Ground state of a quantum graph with one independent loop and seven Dirichlet ends

The wires are AB, AC, BD, CE, DE, DF, FG, FI, GH, HK, IJ, AO, BO, CO, EO, GO, HO, IO of length 1. On each, the Hamiltonian is −d²/dx². At an end marked O, ψ = 0. At the vertices A to K, ψ is continuous and its outgoing slopes add up to zero. Bound the lowest level λ₁.

Bounds are rounded outwards (lower ones down, upper ones up), and the tabulated energies are rounded up. Gaps come from the printed bounds.

The total length is 18, and cutting HK or IJ would isolate a part from O, so rearrangement onto an interval with one free end gives λ₁ ≥ π²/1296 ≥ 0.00761.

The torsion function w solves −w″ = 1. Its vertex values, named after the vertices, obey Σ(own − neighbour's)/ℓ = Σℓ/2, summed over a vertex's wires, of lengths ℓ:

6A − 2B − 2C = 3
−2A + 6B − 2D = 3
−2A + 6C − 2E = 3
−2B + 6D − 2E − 2F = 3
−2C − 2D + 6E = 3
−2D + 6F − 2G − 2I = 3
−2F + 6G − 2H = 3
−2G + 6H − 2K = 3
−2F + 6I − 2J = 3
−2I + 2J = 1
−2H + 2K = 1

So (A, B, C, D, E, F, G, H, I, J, K) = (643, 743, 643, 1043, 743, 1100, 802, 763, 912, 1093, 944)/362.

wire | ℓ | w, with x from the first end | maximum | ∫w | ∫w²
AB | 1 | 643/362 + 281x/362 − x²/2 | 2.078 at x = 281/362 | 1.998 | 3.999
AC | 1 | 643/362 + x/2 − x²/2 | 1.901 at x = 1/2 | 1.860 | 3.459
BD | 1 | 743/362 + 481x/362 − x²/2 | 2.881 at D | 2.550 | 6.562
CE | 1 | 643/362 + 281x/362 − x²/2 | 2.078 at x = 281/362 | 1.998 | 3.999
DE | 1 | 1043/362 − 119x/362 − x²/2 | 2.881 at D | 2.550 | 6.562
DF | 1 | 1043/362 + 119x/181 − x²/2 | 3.097 at x = 119/181 | 3.043 | 9.265
FG | 1 | 550/181 − 117x/362 − x²/2 | 3.039 at F | 2.710 | 7.404
FI | 1 | 550/181 − 7x/362 − x²/2 | 3.039 at F | 2.862 | 8.217
GH | 1 | 401/181 + 71x/181 − x²/2 | 2.292 at x = 71/181 | 2.245 | 5.042
HK | 1 | 763/362 + x − x²/2 | 2.608 at K | 2.441 | 5.981
IJ | 1 | 456/181 + x − x²/2 | 3.019 at J | 2.853 | 8.160
AO | 1 | 643/362 − 231x/181 − x²/2 | 1.776 at A | 0.971 | 1.208
BO | 1 | 743/362 − 281x/181 − x²/2 | 2.052 at B | 1.110 | 1.584
CO | 1 | 643/362 − 231x/181 − x²/2 | 1.776 at C | 0.971 | 1.208
EO | 1 | 743/362 − 281x/181 − x²/2 | 2.052 at E | 1.110 | 1.584
GO | 1 | 401/181 − 621x/362 − x²/2 | 2.215 at G | 1.191 | 1.829
HO | 1 | 763/362 − 291x/181 − x²/2 | 2.108 at H | 1.137 | 1.665
IO | 1 | 456/181 − 731x/362 − x²/2 | 2.519 at I | 1.343 | 2.334

For a positive function, the least value of −w″/w is a lower bound (Barta), so λ₁ ≥ 1/max w ≥ 0.3228. As a trial state, w gives λ₁ ≤ ∫w/∫w² ≈ 34.94/80.06, at most 0.4365.

Grounding one more vertex (ψ = 0 there) gives a lowest level of at most λ₂. The new torsion function peaks at 2.913 for A, 2.780 for B, 2.913 for C, 7/3 for D, 2.780 for E, 2 for F, 2.478 for G, 2.814 for H, 2.373 for I, 2.692 for J and 2.944 for K. With F grounded it has A = 3/2, B = 3/2, C = 3/2, D = 3/2, E = 3/2, G = 1, H = 3/2, I = 1, J = 3/2, K = 2 and peaks at K, so Barta gives λ₂ ≥ 0.500.

With more digits, the energy of w is 34.9434/80.0608 ≈ 0.43646, and its variance is 18/80.0608 − 0.43646² ≈ 0.03433. Temple's bound is 0.43646 − 0.03433/(0.5 − 0.43646), which leaves nothing. Each further step solves −v″ = w and replaces w by v. The table gives its energy and variance, and Temple's bound both with λ₂ ≥ 0.5 and with λ₂ ≥ 0.707, which an exact count of levels proves.

step | upper | variance | lower, with 0.5 | with 0.707 | smaller gap/upper | time so far
1 | 0.4365 | 0.03433 | no bound | 0.3095 | 29% | <1 ms
2 | 0.42513 | 0.00123 | 0.4087 | 0.4207 | 1.0% | 3 ms
3 | 0.423155 | 0.000278 | 0.41953 | 0.42217 | 0.23% | 5 ms
4 | 0.422635 | 7.6×10⁻⁵ | 0.42165 | 0.42236 | 0.065% | 7 ms